Anharmonic zero-point energy of HgCl₂

In dimensionless normal coordinates q ∈ ℝ⁴, without rotational and Coriolis terms, model HgCl₂ by H = Σωᵢ(pᵢ² + qᵢ²)/2 + V₃ + V₄ + 0.004Σqᵢ⁶, with pᵢ = −i∂ᵢ. In cm⁻¹, ω₁ = 393 (Hg–Cl stretch), ω₂ = 339 (Hg–Cl stretch), ω₃ = 97 (bend) and ω₄ = 97 (bend), and

V₃ = −32q₁²q₂ − 10q₂³ + 8.2(q₂q₃² + q₂q₄²),
V₄ = 0.43q₁⁴ + 2.3q₁²q₂² − 1.5(q₁²q₃² + q₁²q₄²) + 0.39q₂⁴ − 1.1(q₂²q₃² + q₂²q₄²) + 0.074(q₃⁴ + q₄⁴) + 0.15q₃²q₄².

These are the leading terms, rounded, of a fit to B3LYP/def2-TZVPP gradients, and the sextic wall is added by hand. Bound the lowest eigenvalue E. All claims are about this model, not about experiment.

Bounds, including any figure marked "at least", are rounded outwards (lower ones down, upper ones up), and the threshold for t is rounded up. Widths and percentages come from the printed numbers.

The wall is needed. Without it, the potential along q = t(0, 1, 1, 0) is 218t² − 1.8t³ − 0.636t⁴, negative beyond t = 17.2, so a wave packet moved out there has arbitrarily low energy.

The harmonic ground state has energy 463, plus ¾(0.43 + 0.39 + 0.148) + ¼(2.3 − 3 − 2.2 + 0.15) = 0.0385 from V₄ and 0.03 from the wall. So E ≤ 463.0685. At second order, V₃'s mean slopes lower this by 22.8²/678 = 0.767, and its three-quantum states by 0.364 (0.228 from q₁²q₂). The result, 461.938, is no bound.

For polynomials Wᵢ(q), ‖(∂ᵢ + Wᵢ)ψ‖² ≥ 0 says that pᵢ² ≥ ∂ᵢWᵢ − Wᵢ². So E ≥ L if the potential plus Σωᵢ(∂ᵢWᵢ − Wᵢ²)/2 − L is a sum of squares. A semidefinite program finds W and Gram matrices of sizes 10, 6, 6, 2, 6, 2, 2 and 1, which are then made exact and checked. The slack is the distance from L to the best upper bound, 461.942, relative to the 1.13 by which the harmonic state lies above that.

terms in Wᵢ | coefficients | L | slack | time
linear | 5 | 283.9 | 15800% | 200 ms
linear, and qᵢ², qᵢ³ | 10 | 427.3 | 3070% | 100 ms
any quadratic (without qᵢ³) | 12 | 395.2 | 5910% | 200 ms
cubic in qᵢ and one other mode | 28 | 461.83 | 9.9% | 100 ms
any cubic | 28 | 461.83 | 9.9% | 100 ms

Ritz's method gives E ≤ 462.303 with up to 2 quanta (15 states), 461.943 with up to 4 quanta (70 states) and 461.942 with up to 6 quanta (210 states). Up to 14 quanta change none of these digits.

The last certificate's largest terms are

W₁ ≈ 0.9989q₁ − 0.0563q₁q₂ − 0.002q₁q₃² − 0.002q₁q₄² + 0.0015q₁q₂²
W₂ ≈ 0.9989q₂ − 0.0529 − 0.0294q₂² − 0.0289q₁² + 0.0149q₃²
W₃ ≈ 0.997q₃ + 0.0325q₂q₃ − 0.0061q₁²q₃ − 0.0054q₂²q₃ + 0.0005q₃³
W₄ ≈ 0.997q₄ + 0.0325q₂q₄ − 0.0061q₁²q₄ − 0.0054q₂²q₄ + 0.0005q₄³

To first order, −32q₁²q₂ calls for 2·(−32)/1125 = −0.057 as the coefficient of q₁q₂ in W₁; the optimum has −0.056. The dual program is a relaxation: it minimizes the energy over moments of q that obey just these inequalities. The next table gives the fall in L when one Wᵢ alone is kept linear, and uncertified moments for linear W / cubic W / the best Ritz state.

mode | loss | ⟨q⟩ | ⟨q²⟩ | ⟨q⁴⟩
1 (393) | 43 | 0 | 0.988 / 0.503 / 0.503 | 115.36 / 0.67 / 0.76
2 (339) | 22 | 0.032 / 0.067 / 0.067 | 0.660 / 0.508 / 0.508 | 51.19 / 0.69 / 0.78
3 (97) | 0.040 | 0 | 0.865 / 0.503 / 0.503 | 88.54 / 0.77 / 0.76
4 (97) | 0.040 | 0 | 0.865 / 0.503 / 0.503 | 88.54 / 0.77 / 0.76

Of the first row's slack, the second row (one-mode terms) removes 81%, and the fourth (those and pairs of modes) 99.937%. For this model of HgCl₂, 461.83 ≤ E ≤ 461.942, a width of 0.024% of E. The harmonic value 463 is too high by at least 1.0, and the second-order one is not excluded. With the wall raised from 0.004, the same methods give [461.919, 462.004] (width 0.085) at 0.012 and [462.07, 462.22] (width 0.15) at 0.04.

Gaps and ratios use the printed bounds unless stated. Intermediate decimals and uncertified values are each rounded from full precision, but the second-order result uses the printed terms. The final lower bound is the row 'any cubic', and needs its whole certificate, not just the terms printed.